Sum-rule bounds on the frontier π polarizability of succinimide

Succinimide, C₄H₅NO₂, has the SMILES O=C1CCC(=O)N1, whose order numbers its heavy atoms. Its heavy atoms are held planar, with these (x, y, z) in Å and their images under x → −x and y → −y: O1 (0, −2.30, 1.07), C2 (0, −1.18, 0.61), C3 (0, −0.77, −0.86), N7 (0, 0, 1.36), H on C3 (0.88, −1.21, −1.35). The other hydrogens lie on the outer bisectors, with N–H = 1.01 Å. π means odd in x. Ĥ is the Coulomb Hamiltonian of 10 π electrons (42 more are frozen) in 9 orbitals: π₁² π₂² π₃² π₄² π₅² of Hartree–Fock (RHF) in cc-pVDZ, and the 4 virtual π combinations closest to the STO-3G space. Its rounded integrals define a finite-basis problem, not the continuum one. Energies are in Eh, with totals counted from E(RHF) = −358.630 Eh. The Fock levels are π₁ −0.685 (25% on H), π₂ −0.582, π₃ −0.582, π₄ −0.499 (27% on H), π₅ −0.430 (47% on N7), π₆ 0.209 (32% each on C2 and C5), π₇ 0.286 (27% each on C2 and C5), π₈ 0.534 (51% on H) and π₉ 0.705 (45% on H). Percentages are uncertified weights of orbitals on atoms (all H together) and, below, of vectors in excitations i → a of the RHF determinant (only the largest are listed).

ψ is the lowest of 2676 ¹A₁ states (in C₂v). An excited state n, at ω above it, has strength s = |⟨n|Y|ψ⟩|², where Y sums the electrons' coordinates. Bound α_yy = 2Σs/ω, and likewise α_zz, in atomic units, from the sums m_k = Σsωᵏ, which are expectation values in ψ, and a sharp floor under ω. Bounds are rounded outwards. Widths are taken from the printed bounds; other table entries, intermediate steps and diagnostics use unrounded values.

Y takes ψ into 2616 excited ¹B₂ states, as 64% π₅ → π₆, 12% π₄ → π₈ and 5.6% π₃ → π₇. The lowest (85% π₅ → π₆) has ω ≥ Δ = 0.380. Both ψ and Δ come from an untimed diagonalization, and are then verified. The sums are m₀ = 5.78851, m₁ = 2.79085, m₂ = 1.54098 and m₃ = 0.990533. Putting every ω at Δ gives Unsöld's α_yy ≤ 2m₀/Δ = 11.577/0.380 ≈ 30.5. The mean is a₁ = m₁/m₀ = 0.48214, so by convexity α_yy ≥ 11.577/0.48214 ≈ 24.0. With the variance b₁² = m₂/m₀ − a₁² ≈ 0.03376, the worst case is a 2×2 matrix with elements a₁, b₁ and a* that has one level at Δ. That needs a* = 0.380 + 0.03376/(0.48214 − 0.380) ≈ 0.7105, so α_yy ≤ 11.577/(0.48214 − 0.03376/0.7105) ≈ 26.7. From m₃ the true element is a₂ ≈ 0.7848, and 11.577/(0.48214 − 0.03376/0.7848) ≈ 26.36 is a lower bound again. In general the sums through m_2k fix k Lanczos steps, and α_yy = 2m₀/(a₁ − b₁²/(a₂ − b₂²/…)). As the derivatives of 1/ω alternate in sign, this is too low when cut off after a_k (Gauss), and too high when closed by the a* that puts a pole at Δ (Radau):
k | a_k | b_k | a* | α_yy ≥ | ≤ | width/middle
1 | 0.4821 | 0.1837 | 0.7105 | 24.0 | 26.7 | 11%
2 | 0.7848 | 0.2275 | 1.076 | 26.36 | 26.54 | 0.68%
3 | 1.408 | 0.4686 | 1.043 | 26.491 | 26.516 | 0.094%
4 | 1.536 | 0.6553 | 1.250 | 26.5066 | 26.5118 | 0.020%

The 4 steps take 16 ms. At k = 2, Gauss puts the rounded strengths 4.734 at 0.395 and 1.054 at 0.872, and Radau 4.313 at 0.380, 1.380 at 0.751 and 0.095 at 1.212. The uncertified spectrum's main lines are 4.24 at 0.380 (85% π₅ → π₆), 0.232 at 0.522 (45% π₂ → π₆) and 0.731 at 0.776 (71% π₄ → π₈). Radau's pole at Δ gives 86% of its bound, and the real level 84% of α_yy. The upper side has 13% of the unrounded slack. The oscillator strengths sum to 2m₁ = 5.58, against 10 active electrons.

Z takes ψ into 2675 excited ¹A₁ states, as 40% π₂ → π₇, 27% π₄ → π₆ and 9.6% π₄ → π₉. The lowest (76% π₅ → π₇) has ω ≥ Δ = 0.456. Here m₀ = 2.608, so α_zz ≤ 5.217/0.456 ≈ 11.5, and then:
k | a_k | b_k | a* | α_zz ≥ | ≤ | width/middle
1 | 0.6497 | 0.1854 | 0.6334 | 8.02 | 8.77 | 8.9%
2 | 0.8506 | 0.2323 | 0.7045 | 8.561 | 8.619 | 0.68%
3 | 1.421 | 0.5239 | 0.8389 | 8.5884 | 8.5970 | 0.10%

By each table's last row, the difference α_yy − α_zz lies in [17.9096, 17.9234], and its sign is settled at k = 1. At a frequency ν < 0.380, 2/ω becomes 1/(ω − ν) + 1/(ω + ν). At k = 4, the ν² coefficient of α_yy lies in [162.51, 162.94], and α_yy(ν) in:
ν | k = 1 | k = 2 | k = 4
0.11 | [25.3, 28.9] | [28.41, 28.70] | [28.645, 28.658]
0.23 | [31.0, 40.4] | [38.7, 40.1] | [39.81, 39.92]
0.34 | [47.7, 120.8] | [94.6, 118.7] | [113.0, 117.4]